16 to 138 fermions held together by gravity

N identical fermions move in the three-dimensional continuum at zero total momentum, with H = Σpᵢ²/2m + Σv(rᵢⱼ) over all pairs and v(r) = −1/r. Units are ħ = m = 1. They have four spin states. Bound the bottom E of the spectrum when these hold 4 + 4 + 4 + 4, 7 + 7 + 7 + 7 or 35 + 35 + 34 + 34 particles.

Bounds are rounded outwards (lower ones down, upper ones up), with each boson energy in the summary rounded up. Gaps come from the printed numbers.

Pairs. At zero total momentum H is the sum over pairs of ap² + v with a = 2/N (Hall–Post), so an even pair is above that operator's lowest even level, and an odd pair above its lowest odd one (0 if there is none). Even pairs outnumber odd ones by at most Σ(column − row) over the Young diagram whose columns are the spin populations.
Stars. H is also half the sum, over each choice of a central particle, of the others moving independently around it in ap² + v with a = 1/(N − 1) (Lévy-Leblond). They must fill its levels by Pauli's rule. Let Fₙ be the sum of the lowest n states; labels such as 1p count the levels within a partial wave. A spin state with n particles then contributes [(N − n)Fₙ + nFₙ₋₁]/2.
Upper bounds come from determinants of oscillator orbitals, the lowest being exp(−r²/2s), filled in the order x, y, z, xx, xy, xz, yy, …. With Q quanta, their internal kinetic energy is (Q + (3/2)(N − 1))/2s, and their potential energy is a sum of Talmi integrals Iₖ, the means of v in the densities r²ᵏ exp(−r²/2s). As v is concave in r², any tangent α + λr² lies above it, and that solvable problem bounds E from the same side (envelope theory).

N = 4 + 4 + 4 + 4. At a = 1/8 the even and odd levels are −2 and −1/2. The diagram gives 0, so at least 60 of the 120 pairs are odd, and E ≥ 60 × (−2) + 60 × (−1/2) ≥ −150.0. At a = 1/15 the lowest states are at or above −15/4 (1s) and −15/16 (2s, 1p ×3), so E ≥ 24 F₄ + 8 F₃ = 24 × (−105/16) + 8 × (−45/8) ≥ −202.5. The determinant has Q = 12 and ⟨H⟩ = 17.25/s + (93/2)I₀ + 51I₁ + (45/2)I₂. At s = 0.219, I₀, I₁, … ≈ −1.705, −1.137, −0.9093, so ⟨H⟩ ≈ 78.8 − 157.7 and E ≤ −78.9. The tangent at r = 1.32 has α ≈ −1.136 and λ ≈ 0.2174, so E ≤ 120α + 34.5√(32λ) ≤ −45.3.

N = 7 + 7 + 7 + 7. At a = 1/14 the even and odd levels are −7/2 and −7/8. The diagram gives −42, so at least 210 of the 378 pairs are odd, and E ≥ 168 × (−7/2) + 210 × (−7/8) ≥ −772. At a = 1/27 the lowest states are at or above −27/4 (1s), −27/16 (2s, 1p ×3) and −3/4 (3s, 2p ×3), so E ≥ 42 F₇ + 14 F₆ = 42 × (−15) + 14 × (−57/4) ≥ −830. The determinant has Q = 36 and ⟨H⟩ = 38.25/s + (3387/32)I₀ + (1207/8)I₁ + (653/16)I₂ + (403/8)I₃ + (963/32)I₄. At s = 0.132, I₀, I₁, … ≈ −2.1961, −1.4641, −1.1713, −1.0039, −0.89239, so ⟨H⟩ ≈ 289.8 − 578.6 and E ≤ −288. The tangent at r = 1.15 has α ≈ −1.304 and λ ≈ 0.3288, so E ≤ 378α + 76.5√(56λ) ≤ −164.

N = 35 + 35 + 34 + 34. At a = 1/69 the even and odd levels are −69/4 and −69/16. The diagram gives −2107, so at least 5780 of the 9453 pairs are odd, and E ≥ 3673 × (−69/4) + 5780 × (−69/16) ≥ −88286. At a = 1/137 the lowest states are at or above −137/4 (1s), −137/16 (2s, 1p ×3), −137/36 (3s, 2p ×3, 1d ×5), −137/64 (4s, 3p ×3, 2d ×5, 1f ×7) and −137/100 (5s, 4p ×3, 3d ×5), so E ≥ 103 F₃₅ + 139 F₃₄ + 34 F₃₃ = 103 × (−2877/20) + 139 × (−3562/25) + 34 × (−14111/100) ≥ −39420. The determinant has Q = 412 and ⟨H⟩ ≈ 308.75/s − 4146.4/√s. At s = 0.0222, ⟨H⟩ ≈ 13908 − 27829 and E ≤ −13921. The tangent at r = 0.589 has α ≈ −2.5467 and λ ≈ 2.4469, so E ≤ 9453α + 617.5√(276λ) ≤ −8026.

Summary. The first bound puts every pair in the even level. The gap is between the best lower bound and the upper one, relative to the size of the lower bound.
N | no Pauli rule | parity | stars | upper bound | gap
4 + 4 + 4 + 4 | −240.0 | −150.0 | −202.5 | −78.9 | 47% (parity)
7 + 7 + 7 + 7 | −1323 | −772 | −830 | −288 | 63% (parity)
35 + 35 + 34 + 34 | −163065 | −88286 | −39420 | −13921 | 65% (stars)
Subtracting the energy of a Gaussian state of as many bosons proves that antisymmetry costs at least −150.0 + 203.7 = 53.7 for N = 16, −772 + 1122 = 350 for N = 28 and −39420 + 138413 = 98993 for N = 138.